The best order of 5 unequal line charges in a linear harmonic trap

5 classical particles move on the x axis: 2 of kind A (charge q = 2, trap energy 1.5x²), 2 of kind B (charge q = 3, trap energy x²) and 1 of kind C (charge q = 4, trap energy 2x²). A pair at distance r adds −qq′ ln r. Find the order in the ground state, and enclose its energy E₀.

Bounds, including the cost of other orders, are rounded outwards (lower ones down, upper ones up), and the closest rival's energy down and its slack up. Percentages come from the printed bounds.

Clusters first. Write each trap energy as kx²/2. The k total 14, so Lagrange's identity bounds the trap energy below by Σ_pairs kk′r²/28, and each pair can be minimized alone.
pair | number | energy | best r | minimum
AA | 1 | (9/28)r² − 4 ln r | 2.494 | −1.6563
AB | 4 | (3/14)r² − 6 ln r | 3.742 | −4.9172
AC | 2 | (3/7)r² − 8 ln r | 3.055 | −4.9344
BB | 1 | (1/7)r² − 9 ln r | 5.612 | −11.0249
BC | 2 | (2/7)r² − 12 ln r | 4.583 | −12.2671
So E₀ ≥ −66.76. The sum of a triple's three such pair energies has the minimum (certified as below) AAB −10.469 (×2), AAC −9.830 (×1), BAB −20.428 (×2), BAC −21.152 (×4), BCB −33.791 (×1). Each pair lies in 3 triples, and dividing the total by 3 gives E₀ ≥ −63.35. The 5 clusters of 4, divided by 3, give −60.09.

In a fixed order each pair energy is convex in x′ − x, so it lies above its tangent at trial positions, a constant force qq′/r. The particles then decouple. With G the net force on one from the others, minimizing kx²/2 − Gx gives E ≥ E_trial − Σ (kx − G)²/(2k) for that whole order. Take BAACB at −3.9, −1.5, −0.3, 1.3, 4. For each later particle, a row gives the distance, the pair energy and the force on that particle.
B₁ | 2.4, −5.253, 2.5 | 3.6, −7.686, 1.667 | 5.2, −19.784, 2.308 | 7.9, −18.602, 1.139
A₂ | 1.2, −0.729, 3.333 | 2.8, −8.237, 2.857 | 5.5, −10.228, 1.091
A₃ | 1.6, −3.76, 5 | 4.3, −8.752, 1.395
C₄ | 2.7, −11.919, 4.444
particle | G | kx | slack
B₁ | −7.614 | −7.8 | 0.0086
A₂ | −4.781 | −4.5 | 0.013
A₃ | −1.395 | −0.9 | 0.041
C₄ | 5.721 | 5.2 | 0.034
B₅ | 8.069 | 8 | 0.0012
The rows' pair energies sum to −51.325 − 19.194 − 12.512 − 11.919, and the trap adds 38.100. The minimum for BAACB is therefore in [−56.948, −56.849].

trial for BAACB | lower | upper | gap/(Σ_pairs qq′)
equal spacing 2 from −4.1, matched to the equilibrium | −62.1 | −53.6 | 11%
equilibrium rounded to 0.1 | −56.948 | −56.849 | 0.13%
equilibrium rounded to 0.01 | −56.88190 | −56.88166 | 0.00031%
equilibrium rounded to 0.001 | −56.8817565 | −56.8817493 | 9.4×10⁻⁶%
Here Σ_pairs qq′ = 77. Measured from the final upper bound, the cluster bounds leave 13%, 8.4% and 4.2%.

The closest rival, BACAB, taken at −3.9, −1.6, 0, 1.6, 3.9, has the unbalanced forces −0.1304, 0.0678, 0, −0.0678, 0.1304, so it can't go below its energy less its slack, −55.676 − 0.011 = −55.687. Certifying all 16 orders (up to reflection) at their equilibria, in interval arithmetic, took 0.03 s.
rank | order | spacings | E, at least
1 | BAACB | 2.32, 1.19, 1.69, 2.69 | −56.8817515
2 | BACAB | 2.33, 1.59, 1.59, 2.33 | −55.68
3 | BBAAC | 2.22, 1.70, 1.17, 1.91 | −53.05
4 | BAABC | 2.32, 1.17, 1.46, 1.96 | −50.52
5 | BABAC | 2.29, 1.30, 1.38, 1.90 | −49.81
6 | ACABB | 1.53, 1.67, 1.73, 2.21 | −48.98
7 | ABACB | 1.17, 1.60, 1.70, 2.68 | −48.54
8 | AACBB | 1.22, 1.52, 2.17, 2.20 | −47.56
9 | ABCAB | 1.16, 2.03, 1.58, 2.33 | −47.14
10 | ACBAB | 1.51, 1.90, 1.30, 2.30 | −45.57
11 | AABCB | 1.18, 1.24, 1.94, 2.66 | −45.50
12 | ABABC | 1.16, 1.59, 1.48, 1.94 | −42.02
13 | ABBAC | 1.13, 1.73, 1.37, 1.89 | −41.08
14 | AABBC | 1.17, 1.22, 1.73, 1.92 | −38.82
15 | ABCBA | 1.15, 2.03, 2.03, 1.15 | −38.42
16 | ABBCA | 1.12, 1.74, 1.90, 1.49 | −36.73
The first equilibrium's energy is at most −56.8817514. So −56.8817515 ≤ E₀ ≤ −56.8817514, and the ground state is BAACB. Any inequivalent order costs at least 1.2 more, about 1.6% of Σ_pairs qq′.